Ground state of a quantum graph with one independent loop and five Dirichlet ends

The wires are AC, AD, CD, DF, HO of length 2; AB, BE, HI, EO of length 3; EG, FH, BO, CO, FO of length 6. On each, the Hamiltonian is −d²/dx². At an end marked O, ψ = 0. At the vertices A to I, ψ is continuous and its outgoing slopes add up to zero. Bound the lowest level λ₁.

Bounds are rounded outwards (lower ones down, upper ones up), and the tabulated energies are rounded up. Gaps come from the printed bounds.

The total length is 52, and cutting EG or HI would isolate a part from O, so rearrangement onto an interval with one free end gives λ₁ ≥ π²/10816 ≥ 0.000912.

The torsion function w solves −w″ = 1. Its vertex values, named after the vertices, obey Σ(own − neighbour's)/ℓ = Σℓ/2, summed over a vertex's wires, of lengths ℓ:

8A − 2B − 3C − 3D = 21
−2A + 5B − 2E = 36
−3A + 7C − 3D = 30
−A − C + 3D − F = 6
−2B + 5E − G = 36
−3D + 5F − H = 42
−E + G = 18
−F + 6H − 2I = 33
−2H + 2I = 9

So (A, B, C, D, E, F, G, H, I) = (7740, 6642, 7344, 7636, 5697, 6768, 8865, 3540, 4332)/176.

wire | ℓ | w, with x from the first end | maximum | ∫w | ∫w²
AB | 3 | 1935/44 − 51x/88 − x²/2 | 1935/44 at A | 124.8 | 5203.7
AC | 2 | 1935/44 − x/8 − x²/2 | 1935/44 at A | 86.4 | 3730.9
AD | 2 | 1935/44 + 31x/44 − x²/2 | 44.23 at x = 31/44 | 2905/33 | 3874.8
BE | 3 | 3321/88 − 51x/176 − x²/2 | 37.74 at B | 107.4 | 3853.3
CD | 2 | 459/11 + 161x/88 − x²/2 | 43.40 at x = 161/88 | 85.8 | 3679.6
DF | 2 | 1909/44 − 129x/88 − x²/2 | 1909/44 at D | 82.5 | 3407.8
EG | 6 | 5697/176 + 6x − x²/2 | 50.37 at G | 266.2 | 11984.6
FH | 6 | 423/11 − 5x/88 − x²/2 | 423/11 at F | 8523/44 | 6432.6
HI | 3 | 885/44 + 3x − x²/2 | 1083/44 at I | 3051/44 | 1608.1
BO | 6 | 3321/88 − 579x/176 − x²/2 | 37.74 at B | 131.2 | 3592.5
CO | 6 | 459/11 − 87x/22 − x²/2 | 459/11 at C | 1575/11 | 4298.2
EO | 3 | 5697/176 − 1635x/176 − x²/2 | 32.37 at E | 50.8 | 1122.6
FO | 6 | 423/11 − 75x/22 − x²/2 | 423/11 at F | 1467/11 | 3714.5
HO | 2 | 885/44 − 797x/88 − x²/2 | 885/44 at H | 20.8 | 283.4

For a positive function, the least value of −w″/w is a lower bound (Barta), so λ₁ ≥ 1/max w ≥ 0.01985. As a trial state, w gives λ₁ ≤ ∫w/∫w² ≈ 1583.5/56787, at most 0.02789.

Grounding one more vertex (ψ = 0 there) gives a lowest level of at most λ₂. The new torsion function peaks at 315/8 for A, 63/2 for B, 42.61 for C, 42.23 for D, 36.48 for E, 729/16 for F, 41.00 for G, 1585/32 for H and 50.01 for I. With B grounded it has A = 387/17, C = 441/17, D = 472/17, E = 27/2, F = 486/17, G = 63/2, H = 300/17, I = 753/34 and peaks at G, so Barta gives λ₂ ≥ 0.0317.

With more digits, the energy of w is 1583.53/56786.7 ≈ 0.027886, and its variance is 52/56786.7 − 0.027886² ≈ 0.0001381. Temple's bound is 0.027886 − 0.0001381/(0.0317 − 0.027886), which leaves nothing. Each further step solves −v″ = w and replaces w by v. The table gives its energy and variance, and Temple's bound both with λ₂ ≥ 0.0317 and with λ₂ ≥ 0.0422, which an exact count of levels proves.

step | upper | variance | lower, with 0.0317 | with 0.0422 | smaller gap/upper | time so far
1 | 0.02789 | 0.0001381 | no bound | 0.01823 | 35% | <1 ms
2 | 0.027253 | 4.1×10⁻⁶ | 0.02633 | 0.02697 | 1.0% | 2 ms
3 | 0.0271373 | 1.14×10⁻⁶ | 0.026887 | 0.027061 | 0.28% | 4 ms
4 | 0.027096 | 4.4×10⁻⁷ | 0.027000 | 0.027066 | 0.11% | 6 ms

With the bound on λ₂ at 1.56 times the last energy, this converges slowly. On a wire of length ℓ, a solution of energy k² is fixed by its end values, which allows an exact count. The number of levels below k² is Σ⌊kℓ/π⌋ plus the number of negative Gaussian pivots of the vertex matrix with diagonal Σ cot kℓ and off-diagonals −1/sin kℓ.

Here every kℓ is below π, so only the pivots count.

k | pivots, A to I | count
0.1645 | 7.72, 3.80, 5.09, 3.33, 2.93, 1.14, 0.070, 2.41, 0.011 | 0
0.1646 | 7.71, 3.80, 5.08, 3.33, 2.92, 1.14, 0.068, 2.34, −0.043 | 1

The count alone gives 0.027060 ≤ λ₁ ≤ 0.027094. The iteration's best lower bound is sharper, so in all 0.027066 ≤ λ₁ ≤ 0.027094.